Extinction rate of a population with dormancy

Each site of an infinite chain is empty (0) or holds a particle (active, A, or dormant, D). Strings of adjacent sites change as follows:
A → 0 at rate 1
A → D at rate 0.5
D → A at rate 2
A0 → AA and 0A → AA at rate 0.5 each
D → 0 at rate 0.5
AA → AD and AA → DA at rate 0.75 each
Bound the gap α above the empty state: the supremum of the rates at which the mean particle number decays exponentially from every finite start.

Bounds are rounded outwards (lower ones down, upper ones up). Percentages come from the printed bounds.

Let [w] count the occurrences of a pattern w, with * for any site, and let a prime denote the expected rate of change. Empty sites can be eliminated, as in [A0] = [A] − [AA] − [AD]. Then
[A]′ = −0.5[A] + 2[D] − 2.5[AA] − 0.5[AD] − 0.5[DA]
[D]′ = 0.5[A] − 2.5[D] + 1.5[AA]
[AA]′ = [A] − 5.5[AA] + 1.5[AD] + 1.5[DA] + [A*A] − 2.5[AAA] − [ADA]
[AD]′ = 1.25[AA] − 4[AD] + 2[DD] + 0.5[A*D] + 0.75[AAA] − 1.25[AAD] − 0.5[ADD]
[DA]′ = 1.25[AA] − 4[DA] + 2[DD] + 0.75[AAA] + 0.5[D*A] − 1.25[DAA] − 0.5[DDA]
[DD]′ = 0.5[AD] + 0.5[DA] − 5[DD] + 0.75[AAD] + 0.75[DAA]

Lower bounds. These equations need not close. It is enough to find a combination F, at least a multiple of the particle number, with F′ ≤ −γF in every finite configuration; then α ≥ γ.
- F = 6[A] + 5[D] has F′ = −0.5[A] − 0.5[D] − 7.5[AA] − 3[AD] − 3[DA]. On the configurations A, D, AA, AD, DA, DD, −F′/F is 0.083, 0.100, 0.708, 0.364, 0.364, 0.100. In general −F′ − 0.083F = 0.002[A] + 0.085[D] + 7.5[AA] + 3[AD] + 3[DA] ≥ 0, so α ≥ 0.083.
- F = 100[A] + 95[D] − 36[AA] − 33[AD] − 32[DA] − 28[DD] = 63[A] + 67[D] + 32[0A] + 28[0D] + 5[A0] + [AA] has F′ = −38.5[A] − 37.5[D] + 9.25[AA] + 14[AD] + 10[DA] + 10[DD] − 36[A*A] − 16.5[A*D] + 41.25[AAA] + 20.25[AAD] + 36[ADA] + 16.5[ADD] − 16[D*A] + 19[DAA] + 16[DDA]. On the configurations A, D, AA, AD, DA, DD, −F′/F is 0.39, 0.39, 0.41, 0.38, 0.40, 0.40. In general −F′ − 0.37F = 2.06[D] + 0.29[0D] + 1.5[A0] + 0.66[DA] + 0.65[DD] + 1.82[0AA] + 36[A0A] + 16.5[A0D] + 3.75[AA0] + 0.32[AAA] + 16[D0A] + 1.18[DA0] + 1.18[DAD] ≥ 0, so α ≥ 0.37.

Upper bounds. Ending the process once its particles span more than 2 sites only speeds the decay. The shapes A, D, AA, AD, DA, DD then have the generator G = [[−2.5,0.5,1,0,0,0], [2,−2.5,0,0,0,0], [2,0,−5.5,1.25,1.25,0], [0.5,1,2,−4.5,0,0.5], [0.5,1,2,0,−4.5,0.5], [0,1,0,2,2,−5]]. The vector f = (31, 37, 34, 39, 39, 46) has −Gf = (25, 30.5, 27.5, 32, 32, 37) ≤ 0.825f, so α ≤ 0.825. Widths 1, 2, 3, 5, 7 with f optimized give 1.50, 0.814, 0.579, 0.447, 0.4189 (the last in 2 s).

An F with F′ ≥ −γF likewise gives α ≤ γ. Linear programs over the patterns up to each length, verified in integers, give:
length | α ≥ | α ≤ | seconds
1 | 0.0857 | 0.808 | 0.2
2 | 0.386 | 0.533 | 0.2
3 | 0.407 | 0.459 | 0.3
4 | 0.4095 | 0.432 | 1
5 | 0.4099 | 0.421 | 10

So 0.4099 ≤ α ≤ 0.4189, a width of 2.1% of the upper bound. Counts of single sites reach 20% of the upper bound.